Closed-form bounds for a C₁₂H₁₀ hydrocarbon with one square and one hexagon in the Hubbard model

The molecule is C₁₂H₁₀, with the SMILES C=CC=C1C=CC(=C)C2=C1C=C2. Its 12 carbons, numbered in that order, have one π orbital each, and the 13 bonds are 1–2–…–8, 9–10–11–12, 4–10, 7–9 and 9–12. The Hamiltonian is H = −t Σ hᵢⱼ + U Σ nᵢ↑nᵢ↓, where hᵢⱼ = Σσ (c†ᵢσ cⱼσ + h.c.) hops along a bond. Here t = 1 and U = 3, so energies are in units of t.

We bracket E₀, the lowest energy of this finite lattice model with 12 π electrons, from the bond graph and its spectrum. Working figures are rounded, while bounds come from interval arithmetic.

Bounds are rounded outwards (lower ones down, upper ones up), and working figures to the nearest. Gaps and percentages come from the printed bounds.

The graph is bipartite, with the six atoms 1, 3, 5, 7, 10 and 12 on one sublattice and six on the other, so by Lieb's theorem the ground state has spin 0. Its adjacency matrix A has two zero eigenvalues, and the others are ±x, where y = x² solves y⁵ − 13y⁴ + 58y³ − 109y² + 79y − 12 = 0. So x = 2.454, 1.732, 1.558, 1.162 and 0.450. Dropping the repulsion gives E₀ ≥ −2Σx ≥ −14.712.

Langer and Mattis's bound splits H − 9 by spin, into two copies of Tσ + 0.75Σsᵢ(nᵢσ − ½), where Tσ is one spin's hopping and sᵢ = 2nᵢ,−σ − 1 = ±1 is conserved. With s the diagonal matrix of those signs, each is at least −½tr√(A² + 0.5625 − 0.75(As + sA)). Changing sign on one sublattice reverses only the last term, so by concavity it can be dropped:
E₀ ≥ 9 − tr√(A² + 0.5625) ≈ 9 − 2(2.566 + 1.887 + 1.729 + 1.383 + 0.875) − 2×0.75 = −9.380, and the certified bound is E₀ ≥ −9.380.

Counting closed walks avoids the eigenvalues. From tr A² = 26, Jensen's inequality gives E₀ ≥ 9 − 12√(13/6 + 0.5625) ≥ −10.825. The graph has 13 bonds, 18 two-bond paths, 25 three-bond paths, four three-armed stars, one 4-cycle, two tailed 4-cycles and one 6-cycle, so tr A⁴ = 2×13 + 4×18 + 8×1 = 106 and tr A⁶ = 2×13 + 12×18 + 6×25 + 12×4 + 48×1 + 12×2 + 12×1 = 524. The Gauss rule with these moments of y = x² has nodes at the roots of 149y² − 883y + 597, 0.7783 and 5.1478, with weights 8.1872 and 3.8128. It can only overestimate √(y + 0.5625), whose fourth derivative is negative, so E₀ ≥ −9.592, which recovers 85% of the 1.445 that Jensen lost.

For upper bounds, let the two spins fill the negative levels of −A with opposite staggered potentials ±Δ. At Δ = 1, with ω = √(x² + Δ²), each eigenvalue ±x contributes −x²/ω to the hopping energy and Δ/ω to the total staggered moment.

x | eigenvalues | ω | x²/ω | Δ/ω
2.454 | 2 | 2.650 | 2.272 | 0.377
1.732 | 2 | 2.000 | 1.500 | 0.500
1.558 | 2 | 1.851 | 1.311 | 0.540
1.162 | 2 | 1.533 | 0.881 | 0.652
0.450 | 2 | 1.097 | 0.185 | 0.912
0.000 | 2 | 1.000 | 0.000 | 1.000

The hopping energy is −12.298, and the moment per atom is m = 0.6635. Each atom's double occupancy is (1 − mᵢ²)/4, and uneven moments only lower the total, so this spin-density wave's repulsion is at most 9(1 − m²) ≈ 5.038, and E₀ ≤ −7.260. A self-consistent unrestricted determinant reaches −7.326, with |n↑ − n↓| = 0.82 (8), 0.78 (1), 0.73 (11, 12), 0.65 (3), 0.63 (6), 0.62 (5), 0.61 (9), 0.60 (2, 10) and 0.50 (4, 7) on the atoms in brackets.

A product of singlets puts the six-electron ground state on the hexagon {4, 5, 6, 7, 9, 10} (at most −4.4333) and the two-electron one on 2–3 and 11–12 (1.5 − √6.25 = −1.0000 each), and leaves one electron on each of atoms 1 and 8. The other five bonds average to zero, so E₀ ≤ −6.433.

With the unrestricted determinant, −9.380 ≤ E₀ ≤ −7.326, a gap of 28% of that state's binding energy from separate atoms. The ground state is also a trial state at any other U′, with energy E₀ + (U′ − 3)D, where D = Σ⟨nᵢ↑nᵢ↓⟩. Langer and Mattis's bound is −14.712 at U′ = 0 and −4.762 at U′ = 9.5, so (−4.762 + 7.326)/6.5 ≤ D ≤ (−7.326 + 14.712)/3. The mean double occupancy D/12 therefore lies between 0.032 and 0.206.